Delsarte–Yudin and Cohn–Woo three-point bounds for 35 particles on the sphere S¹⁴ with the Gaussian core exp(−2.5r²)

N = 35 classical particles lie on the unit sphere in ℝ¹⁵, and r is the chord between two. The energy E sums exp(−2.5r²) over all 595 pairs, and E₀ is its minimum.

Bounds are rounded outwards (lower ones down, upper ones up). The percentages that pairs and triples leave or close come from the printed bounds, and shares of the slack are rounded so that they add up.

With t = x·y = 1 − r²/2, a pair has f(t) = exp(5t − 5). The zonal polynomials of S¹⁴ are P₁ = t, P₂ = (15t² − 1)/14, P₃ = (17t³ − 3t)/14, P₄ = (323t⁴ − 102t² + 3)/224, … By the addition theorem, each structure factor S_k = 1 + (2/35) Σ_pairs P_k(t) is a sum of squares. For h = Σ c_k P_k,
E = 612.5 c₀ − 17.5 h(1) + Σ_pairs (f − h) + 17.5 Σ_(k≥1) c_k S_k,
so E₀ ≥ 612.5 c₀ − 17.5 h(1) if h ≤ f and c₁, c₂, … ≥ 0.

Where should h touch f? The uniform moments are ⟨t^j⟩ = 0, 1/15, 0, 1/85, … If S₁ to S_m vanished, a particle's 34 partners would have Σ t^j = 35⟨t^j⟩ − 1 = −1, 4/3, −1, −10/17, … up to j = m. Rule m, the Gauss or Radau quadrature for these sums, puts w partners at each root t of a polynomial. As f's derivatives are nonnegative, its Hermite interpolant there is an h ≤ f. Each has c_k ≥ 0, and proves E₀ ≥ 17.5 Σ w f. The last column is the rule's own 1 + Σ w P_(m+1)(t), which no real configuration can make negative. All entries are calculated from the unrounded t and w.
m | polynomial | t (w) | f(t) | lower bound | S_(m+1)
1 | 34t + 1 | −1/34 (34) | 0.005816 | 3.460 | −1.4
2 | (t + 1)(99t − 1) | −1 (1.33), 0.010 (32.67) | 4.540×10⁻⁵, 0.007087 | 4.052 | −0.40
3 | 57t² + 42t − 1 | −0.760 (2.28), 0.023 (31.72) | 0.0001508, 0.007562 | 4.203 | 1.9
At m = 4, the rule has a root outside (−1, 1). Rule 3 has S₅ = 0.75, S₆ = 1.0, S₇ = 0.93, S₈ = 1.0, S₉ = 1.0, and nothing negative up to k = 16, so by duality those degrees add nothing.

For an explicit h of degree 3, round the nodes to −0.8, −0.8, 0, 0 (doubled where h is tangent). Calculated unrounded and shown to 6 decimals, f's divided differences are
order 0: 0.000123, 0.000123, 0.006738, 0.006738
order 1: 0.000617, 0.008268, 0.03369
order 2: 0.009564, 0.031777
order 3: 0.027766
h = 0.000123 + 0.000617(t + 0.8) + 0.009564(t + 0.8)² + 0.027766(t + 0.8)²t
= 0.006738 + 0.03369t + 0.05399t² + 0.027766t³
= 0.010337 + 0.03859 P₁ + 0.050391 P₂ + 0.022866 P₃.
Here f − h = (t + 0.8)²t² f⁽⁴⁾(ξ)/24 ≥ 0, h(1) = 0.122184 and E₀ ≥ 4.19.

Could real particles follow rule 3? Call its shells A, B. The polynomials ℓ_a = Σ ℓ_ak P_k that are 1 on shell a and 0 on the others are 0.0295 − 1.2771 P₁, 0.9705 + 1.2771 P₁. Sums of their products would be uniform averages, so a pair in shell c, at t, would carry 35 Σ ℓ_ak ℓ_bk P_k(t)/n_k − ℓ_a(1)δ_bc − ℓ_b(1)δ_ac triangles with the other sides a and b, where n_k = 1, 15 counts harmonics. The table uses the unrounded t and ℓ.
ab on c | Gram determinant | count
AA on A | −1.61 | −0.366
AB on A | −0.129 | 1.646
BB on A | 0.421 | 30.074
AA on B | −0.129 | 0.118
AB on B | 0.421 | 2.161
BB on B | 0.998 | 28.559
The count is negative for AA on A. The count is positive, although a negative determinant forbids the triangle, for AB on A and AA on B. About one particle, each of its B partners would see others at azimuthal cosines −0.761 (×2.161), 0.023 (×28.559), so (from the unrounded values) their structure factors on S¹³ would start 0, 0, 0.06, 1.92, 0.78, 0.99.

For three distinct particles x, y, z let u = x·y, v = x·z, p = y·z − uv and q = (1 − u²)(1 − v²). The zonal polynomials of the azimuths about x become Q₀ = 1, Q₁ = p, Q₂ = (14p² − q)/13, Q₃ = (16p³ − 3pq)/13, Q₄ = (96p⁴ − 32p²q + q²)/65, Q₅ = (24p⁵ − 12p³q + pq²)/13, … Averaged over triples, M_k[i, j] = 33⟨u^i v^j Q_k⟩ + ⟨u^(i+j) (1 − u²)^k⟩ is positive semidefinite, by the same addition theorem, and the Gram determinant requires q ≥ p². A semidefinite program adds this up to total degree D, and interval arithmetic verifies its bound.
D | moments | nearest shells t (w) with w > 0.06, uncertified | lower bound | seconds
6 | 22 | −1 (0.3), −0.7 (2.1), 0.02 (31.5), 0.34 (0.1) | 4.237 | 0.1
8 | 40 | −1 (0.1), −0.84 (1.4), −0.32 (2.3), 0.03 (30.2) | 4.3113 | 0.2
10 | 66 | −1 (0.5), −0.74 (1.1), −0.3 (1), −0.02 (20.8), 0.11 (10.6) | 4.3443 | 0.6
12 | 101 | …, −0.87 (0.2), −0.66 (1.4), −0.32 (0.3), −0.005 (27.1), 0.16 (4.6) | 4.3585 | 1.5
14 | 146 | −1 (0.4), −0.67 (1.8), 0 (28.5), 0.19 (3.3) | 4.3593 | 8.4
16 | 203 | −1 (0.4), −0.67 (1.8), 0 (28.5), 0.19 (3.3) | no gain | 14

The best of 1000 numerical descents has, numerically, 3 kinds of site (20 + 10 + 5). Its pairs lie at t = −1 (×10), −0.809 (×5), −2/3 (×15), −1/9 (×90), 0 (×350), 1/9 (×90), 1/6 (×30), 0.309 (×5), where f = 4.540×10⁻⁵, 0.0001180, 0.0002404, 0.003866, 0.006738, 0.01174, 0.01550, 0.03159 (at the unrounded t). Its verified energy gives 4.3593 ≤ E₀ ≤ 4.3909. Pairs alone leave 4.3% of the upper bound. Triples close 18.1% of that at D = 6, 57.6% at D = 8, 75.2% at D = 10, 82.8% at D = 12, 83.2% at D = 14 and 83.2% at D = 16, leaving 0.72%.

At D = 8 the gain over pairs (uncertified) falls to 42% without M₀, 28% without M₁ and 72% without M₂. It stays above 95% without any one of q ≥ p², M₃ and M₄. At D = 14, S₁ to S₅ are 0, 0.0074, 0.075, 2.0, 0.55 in the relaxed optimum (where 0 means under 10⁻⁴) and 0, 0.0085, 0.048, 2.1, 0.35 in the trial. On the trial, the certificate's slack comes from M₂ (42%), penalized triangles (38%), M₀ (8%), pairs off the contacts (6%), M₃ (6%) and smaller terms (under 1%). No pair's slack can exceed the gap, so interval bounds on it show that a ground state has every r ≥ 0.07.